Counting the levels of the field of an exponential charge

In the continuum in three dimensions, H = −½∇² + V(r) in atomic units, with V(r) = −1/r + (1/r + 0.1)e^(−0.2r). For E = −0.005, −0.009 and −0.02, limit the number N(ℓ) of levels below E with angular momentum ℓ, and the total Σ(2ℓ + 1)N(ℓ).

Limits and their constants are rounded outwards to the digits shown (lower ones down, upper ones up), before being turned into whole counts. The tables' limits and the percentages come from the printed numbers.

In t = ln r, N(ℓ) counts the levels of −d²/dt² − q below −λ², where λ = ℓ + ½ and q = r²(E − V)/0.5. At E = −0.005, q = 2r − 0.01r² + (−2r − 0.2r²)e^(−0.2r), which peaks at r ≈ 100 and vanishes at 200. As q ≤ 100 ≤ 10.5², only ℓ ≤ 9 can count (Hardy). Each nodal interval needs its own share of ∫q₊^p dt, where q₊ = max(q, 0) (Bargmann for p = 1, otherwise Glaser–Martin–Grosse–Thirring):
∫q₊ dt ≈ 185.00001, times 1/2, gives N ≤ 92.51/λ
∫q₊² dt ≈ 13018, times 3/16, gives N ≤ 2441/λ³
∫q₊⁴ dt ≈ 9.0997×10⁷, times 945/8192, gives N ≤ 10500000/λ⁷
∫√q₊ dt ≈ 26.295, times 2/π, gives N ≤ 16.74, as V is monotonic (Calogero–Cohn)
Solvable wells in t, with y ∝ r^b, give both limits. Morse's c + A(2y − y²) has ⌈(√A − √(λ² − c))/|b| − ½⌉ levels. A negative count means none. Interval arithmetic proves:
(a) Aimed at ℓ = 0, y = r/100 allows q ≥ −5.87 + 100(2y − y²), so N ≥ ⌈9.500 − √(λ² + 5.87)⌉.
(b) Aimed at ℓ = 0, y = r/100 allows q ≤ 100(2y − y²), so N ≤ ⌈9.500 − λ⌉.
The table has the three integral limits that depend on λ, which are to be rounded down, and the lettered ones, which are to be rounded up. Then come the range that all the limits prove, Calogero and Cohn's included, and the true N from a validated node count.
ℓ | p=1 | p=2 | p=4 | (a) | (b) | proved | N
0 | 185.1 | 19600 | 1350000000 | 7.02 | 9.00 | 8–9 | 8
1 | 61.7 | 724 | 615000 | 6.65 | 8.00 | 7–8 | 8
2 | 37.1 | 157 | 17300 | 6.01 | 7.00 | 7 | 7
3 | 26.5 | 56.94 | 1640 | 5.24 | 6.00 | 6 | 6
4 | 20.6 | 26.8 | 281 | 4.38 | 5.00 | 5 | 5
5 | 16.9 | 14.7 | 68.97 | 3.49 | 4.00 | 4 | 4
6 | 14.3 | 8.89 | 21.5 | 2.56 | 3.00 | 3 | 3
7 | 12.4 | 5.79 | 7.87 | 1.61 | 2.00 | 2 | 2
8 | 10.9 | 3.98 | 3.28 | 0.66 | 1.00 | 1 | 1
9 | 9.74 | 2.85 | 1.51 | −0.31 | 0.00 | 0 | 0
The total, 284, is bracketed by 8 + 21 + 35 + 42 + 45 + 44 + 39 + 30 + 17 = 281 and 9 + 24 + 35 + 42 + 45 + 44 + 39 + 30 + 17 = 285. For ℓ ≤ 9, Bargmann alone allows 1794, and all the integrals 803. Numerically, as λ rises from ½, N drops at λ ≈ 1.5459, 2.9959, 4.2591, 5.4028, 6.4696, 7.4933, 8.4991 and 9.4999. These have Σλ ≈ 46.1656 and Σλ³ ≈ 2428.37, which are 50% and 99% of their Lieb–Thirring limits, 92.51 and 2441.

At E = −0.009, q = 2r − 0.018r² + (−2r − 0.2r²)e^(−0.2r), which peaks at r ≈ 56 and vanishes at 111. As q ≤ 55.55 ≤ 7.5², only ℓ ≤ 6 can count. The integrals are about 96.111, 3819.6, 8400800 and 18.244, so N ≤ 48.06/λ, 716.2/λ³, 969100/λ⁷ and 11.62.
(a) Aimed at ℓ = 0, y = r/56 allows q ≥ −7.45 + 62(2y − y²), so N ≥ ⌈7.374 − √(λ² + 7.45)⌉.
(b) Aimed at ℓ = 4, y = r/56 allows q ≤ 0.62 + 55(2y − y²), so N ≤ ⌈6.917 − √(λ² − 0.62)⌉ for λ² > 0.62.
(c) Aimed at ℓ = 0, y = r/60 allows q ≤ 58(2y − y²), so N ≤ ⌈7.116 − λ⌉.
ℓ | p=1 | p=2 | p=4 | (a) | (b) | (c) | proved | N
0 | 96.2 | 5730 | 125000000 | 4.59 | none | 6.62 | 5–7 | 6
1 | 32.1 | 213 | 56800 | 4.25 | 5.65 | 5.62 | 5–6 | 5
2 | 19.3 | 45.9 | 1590 | 3.67 | 4.55 | 4.62 | 4–5 | 4
3 | 13.8 | 16.8 | 151 | 2.93 | 3.51 | 3.62 | 3–4 | 4
4 | 10.7 | 7.86 | 25.94 | 2.11 | 2.49 | 2.62 | 3 | 3
5 | 8.74 | 4.31 | 6.37 | 1.23 | 1.48 | 1.62 | 2 | 2
6 | 7.40 | 2.61 | 1.98 | 0.32 | 0.47 | 0.62 | 1 | 1
The total, 131, is bracketed by 5 + 15 + 20 + 21 + 27 + 22 + 13 = 123 and 7 + 18 + 25 + 28 + 27 + 22 + 13 = 140.

At E = −0.02, q = 2r − 0.04r² + (−2r − 0.2r²)e^(−0.2r), which peaks at r ≈ 27 and vanishes at 50.0. As q ≤ 23.95 ≤ 5.5², only ℓ ≤ 4 can count. The integrals are about 35.003, 592.63, 241870 and 10.373, so N ≤ 17.51/λ, 111.2/λ³, 27910/λ⁷ and 6.61.
Pöschl and Teller's c + Ay/(1 + y)² has ⌈(√(A + b²/4) − 2√(λ² − c))/b − ½⌉ levels.
(a) Aimed at ℓ = 3, y = r/27 allows q ≥ −9.49 + 33(2y − y²), so N ≥ ⌈5.244 − √(λ² + 9.49)⌉.
(b) Aimed at ℓ = 0, y = (r/28)^(5/4) allows q ≥ −2 + 25(2y − y²), so N ≥ ⌈3.500 − 4√(λ² + 2)/5⌉.
(c) Aimed at ℓ = 3, y = (r/24)³ allows q ≤ 5.33 + 84y/(1 + y)², so N ≤ ⌈2.596 − 2√(λ² − 5.33)/3⌉ for λ² > 5.33.
(d) Aimed at ℓ = 0, y = r/27 allows q ≤ 24(2y − y²), so N ≤ ⌈4.399 − λ⌉.
ℓ | p=1 | p=2 | p=4 | (a) | (b) | (c) | (d) | proved | N
0 | 35.1 | 890 | 3580000 | 2.12 | 2.30 | none | 3.90 | 3–4 | 3
1 | 11.7 | 32.95 | 1640 | 1.81 | 1.85 | none | 2.90 | 2–3 | 2
2 | 7.01 | 7.12 | 45.8 | 1.27 | 1.20 | 1.96 | 1.90 | 2 | 2
3 | 5.01 | 2.60 | 4.34 | 0.58 | 0.48 | 0.85 | 0.90 | 1 | 1
4 | 3.90 | 1.23 | 0.75 | −0.21 | −0.28 | 0.03 | −0.10 | 0 | 0
The total, 26, is bracketed by 3 + 6 + 10 + 7 = 26 and 4 + 9 + 10 + 7 = 30.